Building the Kantorovich potential of six electrons on 11 sites of a triangular lattice

A finite lattice model has six electrons, at most one per site. Along two unit vectors at 60°, the sites are A (3,0), B (4,0), C (1,1), D (2,1), E (3,1), F (0,2), G (1,2), H (2,2), J (3,2), K (0,3), L (1,3):

      A B
   C D E
  F G H J
   K L

The Coulomb pair energy 100/r is rounded to w = 100, 58, 50, 38, 33, 29, 28 at squared distances r² = 1, 3, 4, 7, 9, 12, 13. The mean occupations are ρ = A 0.6, B 0.5, C 0.5, D 0.9, E 0.9, F 0.3, G 0.5, H 0.7, J 0.5, K 0.3, L 0.3. A plan is a mixture of configurations (lists of occupied sites) with these means, and V is the least mean repulsion of any plan. No quantum state with these occupations has less.

The pair energies are
    B  C   D   E   F   G   H   J   K   L
A 100 58 100 100  38  50  58  50  33  38
B     38  58 100  29  38  50  58  28  33
C        100  50 100 100  58  38  58  50
D            100  58 100 100  58  50  58
E                 38  58 100 100  38  50
F                    100  50  33 100  58
G                        100  50 100 100
H                            100  58 100
J                                 38  58
K                                    100

Given any potential u on the sites, call a configuration's repulsion minus its sum of u its net energy. If c is the lowest of the 462 net energies, averaging gives V ≥ c + Σ u_i ρ_i. Start from the Hartree potential Σ_{j≠i} w_ij ρ_j, rounded: u = A 382, B 331, C 361, D 428, E 412, F 323, G 426, H 431, J 354, K 312, L 358. The lowest is ABCGJL, with c = 859 − 382 − 331 − 361 − 426 − 354 − 358 = −1353, so V ≥ −1353 + 2320.8 = 967.8.

If every lowest configuration has at most k electrons in a set S, but ρ(S) > k, raising u on S by δ gains δ(ρ(S) − k), until a fuller configuration ties. Each step scans many sets for an S with a large gain. It lists the configurations that are lowest, then one that ties with them soonest and its present net energy. A site written twice counts double, and is raised by 2δ.
1. S = BDEGHKL has ρ = 4.1 but gets 3 from ABCGJL. BDFGJL has 4 there, at 889 − 331 − 428 − 323 − 426 − 354 − 358 = −1331, so δ = 22. Now u = (382, 353, 361, 450, 434, 323, 448, 453, 354, 334, 380), c = −1419, V ≥ 992.
2. S = ACDEGH has ρ = 4.1 but gets at most 3 from ABCGJL, BDFGJL. ACEGJL has 4 there, at 950 − 382 − 361 − 434 − 448 − 354 − 380 = −1409, so δ = 10. Now u = (392, 353, 371, 460, 444, 323, 458, 463, 354, 334, 380), c = −1449, V ≥ 1003.
3. S = ADEHJ has ρ = 3.6 but gets at most 3 from ABCGJL, ACEGJL, BCEGHK. ACEHJK has 4 there, at 937 − 392 − 371 − 444 − 463 − 354 − 334 = −1421, so δ = 28. Now u = (420, 353, 371, 488, 472, 323, 458, 491, 382, 334, 380), c = −1533, V ≥ 1019.8.
4. S = BCDEFGH has ρ = 4.3 but gets 3 from ACEGJL, ACEHJK. ABCGHJ has 4 there, at 946 − 420 − 353 − 371 − 458 − 491 − 382 = −1529, so δ = 4. Now u = (420, 357, 375, 492, 476, 327, 462, 495, 382, 334, 380), c = −1545, V ≥ 1025.
5. S = ABCDEFG has ρ = 4.2 but gets at most 4 from ABCGHJ, ACEGJL, ACEHJK, BCDHJK, BDEFHL. BDEFGH has 5 there, at 1079 − 357 − 492 − 476 − 327 − 462 − 495 = −1530, so δ = 15. Now u = (435, 372, 390, 507, 491, 342, 477, 495, 382, 334, 380), c = −1605, V ≥ 1028.
6. S = DEJK has ρ = 2.6 but gets at most 2 from ABCGHJ, ACEGJL, BDEFGH, BDEFHL. ADEGJK has 4 there, at 1025 − 435 − 507 − 491 − 477 − 382 − 334 = −1601, so δ = 4/2 = 2. Now u = (435, 372, 390, 509, 493, 342, 477, 495, 384, 336, 380), c = −1609, V ≥ 1029.2.
7. S = DHJ has ρ = 2.1 but gets at most 2 from ACEGJL, ADEGJK, BCDEHK, BDEFGH, BDEFHL. ABDGHJ has 3 there, at 1070 − 435 − 372 − 509 − 477 − 495 − 384 = −1602, so δ = 7. Now u = (435, 372, 390, 516, 493, 342, 477, 502, 391, 336, 380), c = −1623, V ≥ 1029.9.
8. S = CFJ has ρ = 1.3 but gets 1 from ABDGHJ, ADEGJK, BCDEHK, BDEFGH, BDEFHL. ABCGHJ has 2 there, at 946 − 435 − 372 − 390 − 477 − 502 − 391 = −1621, so δ = 2. Now u = (435, 372, 392, 516, 493, 344, 477, 502, 393, 336, 380), c = −1625, V ≥ 1030.5.
9. S = ACDEGHL has ρ = 4.4 but gets 4 from ABCGHJ, ABDGHJ, ADEFGJ, ADEGJK, BCDEHK, BDEFGH, BDEFHL. ADEFHL has 5 there, at 1046 − 435 − 516 − 493 − 344 − 502 − 380 = −1624, so δ = 1. Now u = (436, 372, 393, 517, 494, 344, 478, 503, 393, 336, 381), c = −1629, V ≥ 1030.9.
10. S = EHJ has ρ = 2.1 but gets 2 from ABCGHJ, ABDGHJ, ADEFGJ, ADEFHL, ADEGJK, ADEGJL, BCDEHK, BDEFGH, BDEFHL. ACEGHJ has 3 there, at 1070 − 436 − 393 − 494 − 478 − 503 − 393 = −1627, so δ = 2. Now u = (436, 372, 393, 517, 496, 344, 478, 505, 395, 336, 381), c = −1633, V ≥ 1031.1.
11. S = ABCCDDEFGHJL has ρ = 7.1 but gets at most 7 from ABCGHJ, ABDGHJ, ACEGHJ, ADEFGJ, ADEFHL, ADEGJK, ADEGJL, BCDEHK, BDEFGH, BDEFHL. BCDEHL has 8 there, at 1045 − 372 − 393 − 517 − 496 − 505 − 381 = −1619, so δ = 14. Now u = (450, 386, 421, 545, 510, 358, 492, 519, 409, 336, 395), c = −1731, V ≥ 1032.5.

The lowest configurations can now be mixed into ρ, and such a plan attains the bound:
probability | configuration | repulsion | sum of u
0.3 | BCDEHK | 986 | 2717
0.2 | ADEFGJ | 1033 | 2764
0.1 | ABDGHJ | 1070 | 2801
0.1 | ACEGHJ | 1070 | 2801
0.1 | ADEFHL | 1046 | 2777
0.1 | ADEGJL | 1070 | 2801
0.1 | BCDEHL | 1045 | 2776
Hence V = 0.3·986 + 0.2·1033 + 0.1·1070 + 0.1·1070 + 0.1·1046 + 0.1·1070 + 0.1·1045 = 1032.5, which is 127.77 below the mean field, Σ_{i<j} w_ij ρ_i ρ_j = 1160.27. Relative to that 127.77, the gap was 51% initially, 9.9% after step 3, 2.6% after step 6, 1.3% after step 9 and 1.1% after step 10.

A state with this density exceeds V by its mean net energy above c. The next configurations are ADEFJL (1 above), ABDGJL (3 above), ADFGHJ (3 above), ABDFHJ (4 above), ACEGJL (4 above) and BDFGHJ (4 above). So any state with this density, quantum or classical, whose repulsion is at most 1032.6 has at least 90% of its probability on the ten lowest ones.